The muonic ion pμμ with rounded masses: a lower bound from the local energy, built term by term

Particles 1, 2 and 3 move with masses 1, 1 and 9 and charges −1, −1 and 1, and their centre of mass is at rest. The distances of 1 and 2 from 3 are a and b, and from each other u. Throughout, ∇² stands for Σ∇ᵢ²/mᵢ and ∇f·∇g for Σ∇ᵢf·∇ᵢg/mᵢ, summed over the moving particles. E is the ground-state energy. In units with ħ = 1, in which the Coulomb energy of unit charges at unit distance is 1,
  H = −∇²/2 + V, with V = −1/a − 1/b + 1/u.
A large variational calculation gives E ≈ −0.47253 (computed), and the continuum starts at −0.45. The task is to prove a lower bound without a basis set.

The configurations are |a − b| ≤ u ≤ a + b. The cosines of the triangle's angles at 1, 2 and 3 are c₁ = (a² + u² − b²)/(2au), c₂ = (b² + u² − a²)/(2bu) and c = (a² + b² − u²)/(2ab). The lowest state is unique and has no nodes, so it is a function of a, b and u that is symmetric in a and b. With Δ = ∇²,
  |∇a|² = 10/9, |∇b|² = 10/9, |∇u|² = 2, ∇a·∇b = c/9, ∇a·∇u = c₁, ∇b·∇u = c₂, Δa = 20/(9a), Δb = 20/(9b), Δu = 4/u.

The local energy of φ = exp(−S) is
  W = Hφ/φ = V + ΔS/2 − |∇S|²/2.
For any state ψ of this form, integration by parts gives ⟨ψ|H − W|ψ⟩ = ∫|∇ψ − ψ∇φ/φ|²/2 ≥ 0, so E ≥ inf W (Barta's inequality). Here S must be finite inside the region. It may have cusps, but no kink across a surface, which would add a delta function to W. W is concave in the coefficients of S, so optimizing them is a convex problem with one constraint for each configuration, and only a few constraints are active. Adding a multiple of f to S changes W at the rate Δf/2 − ∇S·∇f. It can raise the best bound by at most its coefficient times the sum of these rates, weighted by the active constraints' Lagrange multipliers. Limits are for ε → 0⁺. Where W diverges, the constraint is that its leading coefficient is not negative, and the rates are those of that coefficient. The rates use the printed coefficients. Multipliers and optimized values are only computed. The multipliers add up to 1, apart from those where W diverges, and negligible ones are left out. “Proved” means that W ≥ the bound, with its denominators cleared, was verified rigorously for all configurations by Bernstein subdivision. Proved bounds are rounded down, and the gaps and their percentages come from the bounds and E as printed.

Start with S = α(a + b) + βu, for which
  W = (10α − 9)/(9a) + (10α − 9)/(9b) + (2β + 1)/u − 10α²/9 − β² − α²c/9 − αβc₁ − αβc₂.
With β = 0 and α = 0.9, E ≥ −0.99 is proved, which leaves a gap of 0.52 to the computed E.
At the optimum, the active constraints are:
  (1) a = 1/ε + 2, b = 2, u = 1/ε (particle 1 far away, in line on the same side of 3): W → −11α²/9 − β² + 5α/9 − 1/2, multiplier 1
  (2) a = 2 + ε, b = ε, u = 2 (particle 2 at 3, in line on the same side of 3): εW → 10α/9 − 1, multiplier 1.5
Constraint (1) lies on a = 1/ε + b, u = 1/ε, where
  W → (10α − 9)/(9b) − 11α²/9 − β².

Each new term comes from a scan of simple ones, with constants sized from the variational wave function. Every candidate in turn is added, with all the coefficients roughly optimized, and one is picked by how much of the gap it closes, with a penalty for a long Δf. The other candidates shown are sampled afterwards, favouring those that gain, but leaving out any that beat it or nearly tie. Pairs of the candidates shown are tried too, though some may be skipped. A pair is kept only if it looks clearly better than those tried that include the term picked and have no tiny coefficient. The search also tries dropping a term that it added earlier, or changing any constant in it. These tries are reported only when they are adopted.

Round 1. About 70 candidates are tried for a term γf, including these:
  f = (a − b)²/(2 + u)², Δf = 40(a − b)/(9a(2 + u)²) − 40(a − b)/(9b(2 + u)²) + 4(10 − c)/(9(2 + u)²) − 8(a − b)²/(u(2 + u)³) + 8(a − b)(c₂ − c₁)/(2 + u)³ + 12(a − b)²/(2 + u)⁴.
  f = ln(10 + a) + ln(10 + b), Δf = 20/(9a(10 + a)) − 10/(9(10 + a)²) + 20/(9b(10 + b)) − 10/(9(10 + b)²).
  f = b²/(20 + a + u) + a²/(20 + b + u).
  f = ln(50 + a²) + ln(50 + b²), Δf = 20/(3(50 + a²)) − 40a²/(9(50 + a²)²) + 20/(3(50 + b²)) − 40b²/(9(50 + b²)²).
  f = a²/(10 + a + b + u) + b²/(10 + a + b + u).
  f = au/(a + b + u) + bu/(a + b + u), Δf = 2(18a³b − 9a³u + 36a²b² − 9a²bu + 9a²u² + 18ab³ − 9ab²u + 9au³ − 9b³u + 9b²u² + 9bu³ + u⁴)/(9abu(a + b + u)²).
  f = ab/(a + b), Δf = 2(10a⁴ + a³b + ab³ − abu² + 10b⁴)/(9ab(a + b)³).
The rates are left out, because not all their weighted sums are reliable.
With all the coefficients optimized again:
  f | best γ | bound
  (a − b)²/(2 + u)² | no gain (meaning under about 1% of what is left to gain)
  ln(10 + a) + ln(10 + b) | 13 | −0.60
  b²/(20 + a + u) + a²/(20 + b + u) | −0.22 | −0.84
  ln(50 + a²) + ln(50 + b²) | no gain
  a²/(10 + a + b + u) + b²/(10 + a + b + u) | −0.80 | −0.73
  au/(a + b + u) + bu/(a + b + u) | no gain
  ab/(a + b) | 0.28 | −0.72
Keep ln(10 + a) + ln(10 + b), so that S = α(a + b) + βu + γ(ln(10 + a) + ln(10 + b)).
With γ = 13, β = 0.01 and α = −0.3, E ≥ −0.609 is proved, which leaves a gap of 0.14.
At the optimum, the active constraints are:
  (1) a = 4.98, b = 0.8, u = 4.72 (67° apart as seen from 3): multiplier 0.91
  (2) a = 1/ε + 0.8, b = 0.8, u = 1/ε + 1.6 (particle 1 far away, in line on opposite sides of 3): W → −α² − 2αβ − 5αγ/54 − β² − 5βγ/54 − 125γ²/26244 + 25α/18 + 1625γ/13122 − 5/4, multiplier 0.09
Constraint (2) lies on a = 1/ε + 0.5ℓ, b = 0.5ℓ, u = 1/ε + ℓ for some ℓ, where
  W → 2(10α − 9)/(9ℓ) + 20γ/(9ℓ(10 + 0.5ℓ)) − (11γ² + 20γ)/(36(10 + 0.5ℓ)²) − (α + β + 0.5γ/(10 + 0.5ℓ))².

Round 2. About 60 candidates are tried for a term δf, including these:
  f = ln(3 + a + u) + ln(3 + b + u), Δf = 20/(9a(3 + a + u)) + 4/(u(3 + a + u)) − 2(14 + 9c₁)/(9(3 + a + u)²) + 20/(9b(3 + b + u)) + 4/(u(3 + b + u)) − 2(14 + 9c₂)/(9(3 + b + u)²).
  f = b²/(10 + a + u)² + a²/(10 + b + u)².
  f = ln(5 + a²) + ln(5 + b²), Δf = 20/(3(5 + a²)) − 40a²/(9(5 + a²)²) + 20/(3(5 + b²)) − 40b²/(9(5 + b²)²).
  f = (b − u)²/(10 + a)² + (a − u)²/(10 + b)².
  f = ln(5 + a − b + u) + ln(5 − a + b + u).
  f = ab/(5 + a + b), Δf = 20a/(9b(5 + a + b)) + 20b/(9a(5 + a + b)) + 2c/(9(5 + a + b)) − 2a(20 + c)/(9(5 + a + b)²) − 2b(20 + c)/(9(5 + a + b)²) + 4ab(10 + c)/(9(5 + a + b)³).
  f = (a − b)²/(20 + u)², Δf = 40(a − b)/(9a(20 + u)²) − 40(a − b)/(9b(20 + u)²) + 4(10 − c)/(9(20 + u)²) − 8(a − b)²/(u(20 + u)³) + 8(a − b)(c₂ − c₁)/(20 + u)³ + 12(a − b)²/(20 + u)⁴.
With all the coefficients optimized again:
  f | rates at (1), (2) | weighted sum | best δ | bound
  ln(3 + a + u) + ln(3 + b + u) | −0.014, 0 | −0.013 | no gain
  b²/(10 + a + u)² + a²/(10 + b + u)² | −0.018, 0 | −0.016 | −4.5 | −0.564
  ln(5 + a²) + ln(5 + b²) | 0.077, 0.25 | 0.093 | 0.18 | −0.598
  (b − u)²/(10 + a)² + (a − u)²/(10 + b)² | 0.014, −0.0079 | 0.012 | no gain
  ln(5 + a − b + u) + ln(5 − a + b + u) | 0.062, −0.16 | 0.042 | 0.73 | −0.590
  ab/(5 + a + b) | 0.091, 0.34 | 0.11 | 0.21 | −0.587
  (a − b)²/(20 + u)² | −0.0090, 0 | −0.0082 | −6.5 | −0.570
Keep b²/(10 + a + u)² + a²/(10 + b + u)², so that S = α(a + b) + βu + γ(ln(10 + a) + ln(10 + b)) + δ(b²/(10 + a + u)² + a²/(10 + b + u)²).
With δ = −4.5, γ = 9, β = −0.06 and α = 0.04, E ≥ −0.565 is proved, which leaves a gap of 0.092.
At the optimum, the active constraints are:
  (1) a = 4.31, b = 0.98, u = 4.37 (87° apart as seen from 3): multiplier 0.73
  (2) a = 1/ε + 0.65, b = 0.65, u = 1/ε (particle 1 far away, in line on the same side of 3): multiplier 0.2
  (3) a = 19.15, b = 1.15, u = 20.3 (in line on opposite sides of 3): multiplier 0.07

Round 3. About 60 candidates are tried for a term ηf, including these:
  f = b²/(3 + a + u) + a²/(3 + b + u).
  f = ln(3 + a) + ln(3 + b), Δf = 20/(9a(3 + a)) − 10/(9(3 + a)²) + 20/(9b(3 + b)) − 10/(9(3 + b)²).
  f = u/(20 + a + b), Δf = 4/(u(20 + a + b)) − 2(c₁ + c₂)/(20 + a + b)² − 20u/(9a(20 + a + b)²) − 20u/(9b(20 + a + b)²) + 4u(10 + c)/(9(20 + a + b)³).
  f = ln(5 + a²) + ln(5 + b²).
  f = (b − u)²/(1 + a) + (a − u)²/(1 + b).
With all the coefficients optimized again:
  f | rates at (1), (2), (3) | weighted sum | best η | bound
  b²/(3 + a + u) + a²/(3 + b + u) | −0.058, −1.8, 0.77 | −0.35 | −0.043 | −0.557
  ln(3 + a) + ln(3 + b) | −0.047, 0.14, −0.065 | −0.011 | −1.0 | −0.556
  u/(20 + a + b) | −0.0066, 0, −0.026 | −0.0066 | −0.58 | −0.562
  ln(5 + a²) + ln(5 + b²) | 0.041, 0.33, 0.050 | 0.099 | 0.16 | −0.553
  (b − u)²/(1 + a) + (a − u)²/(1 + b) | 0.68, 0.0089, −2.8 | 0.30 | 0.0099 | −0.562
Keep ln(5 + a²) + ln(5 + b²), so that S = α(a + b) + βu + γ(ln(10 + a) + ln(10 + b)) + δ(b²/(10 + a + u)² + a²/(10 + b + u)²) + η(ln(5 + a²) + ln(5 + b²)).
With η = 0.2, δ = −5, γ = 10, β = −0.08 and α = −0.099, E ≥ −0.555 is proved, which leaves a gap of 0.082.
At the optimum, the active constraints are:
  (1) a = 4.17, b = 1.27, u = 4.24 (84° apart as seen from 3): multiplier 0.81
  (2) a = 1/ε + 0.34, b = 0.34, u = 1/ε (particle 1 far away, in line on the same side of 3): multiplier 0.15
  (3) a = 21.5, b = 1.5, u = 23 (in line on opposite sides of 3): multiplier 0.04

Round 4. About 40 candidates are tried for a term ζf, including these:
  f = (a − u)/(10 + a + u) + (b − u)/(10 + b + u).
  f = ab/(a + b).
  f = u/(20 + a + b).
  f = ln(5 + (a − b)²), Δf = 40(a − b)/(9a(5 + (a − b)²)) − 40(a − b)/(9b(5 + (a − b)²)) + 4(10 − c)/(9(5 + (a − b)²)) + 8(a − b)²(c − 10)/(9(5 + (a − b)²)²).
  f = 1/(20 + a + b), Δf = −20/(9a(20 + a + b)²) − 20/(9b(20 + a + b)²) + 4(10 + c)/(9(20 + a + b)³).
  f = a²/(3 + a + b + u) + b²/(3 + a + b + u).
With all the coefficients optimized again:
  f | rates at (1), (2), (3) | weighted sum | best ζ | bound
  (a − u)/(10 + a + u) + (b − u)/(10 + b + u) | −0.0051, 0, 0.012 | −0.0037 | no gain
  ab/(a + b) | −0.20, 2.2, −0.35 | 0.15 | 0.25 | −0.538
  u/(20 + a + b) | −0.0040, 0, −0.020 | −0.0040 | −0.42 | −0.552
  ln(5 + (a − b)²) | −0.12, 0, 0.035 | −0.096 | −0.018 | −0.551
  1/(20 + a + b) | 0.00072, 0, 0.00018 | 0.00059 | 4.8 | −0.552
  a²/(3 + a + b + u) + b²/(3 + a + b + u) | −0.036, −0.77, 0.32 | −0.13 | −0.45 | −0.546
Keep ab/(a + b), so that S = α(a + b) + βu + γ(ln(10 + a) + ln(10 + b)) + δ(b²/(10 + a + u)² + a²/(10 + b + u)²) + η(ln(5 + a²) + ln(5 + b²)) + ζab/(a + b).
With ζ = 0.25, η = 0.25, δ = −3, γ = 6, β = −0.04 and α = 0.07, E ≥ −0.541 is proved, which leaves a gap of 0.068.
A further scan has too few forms of term left, so stop here.

In all, S = 0.07(a + b) − 0.04u + 6(ln(10 + a) + ln(10 + b)) − 3(b²/(10 + a + u)² + a²/(10 + b + u)²) + 0.25(ln(5 + a²) + ln(5 + b²)) + 0.25ab/(a + b)
gives E ≥ −0.541. The gap is 13% of the first one, and 300% of the binding energy. Optimized, all the terms give −0.538, and leaving out one that was added earlier would give:
  without ln(10 + a) + ln(10 + b): −0.72
  without b²/(10 + a + u)² + a²/(10 + b + u)²: −0.558
  without ln(5 + a²) + ln(5 + b²): −0.557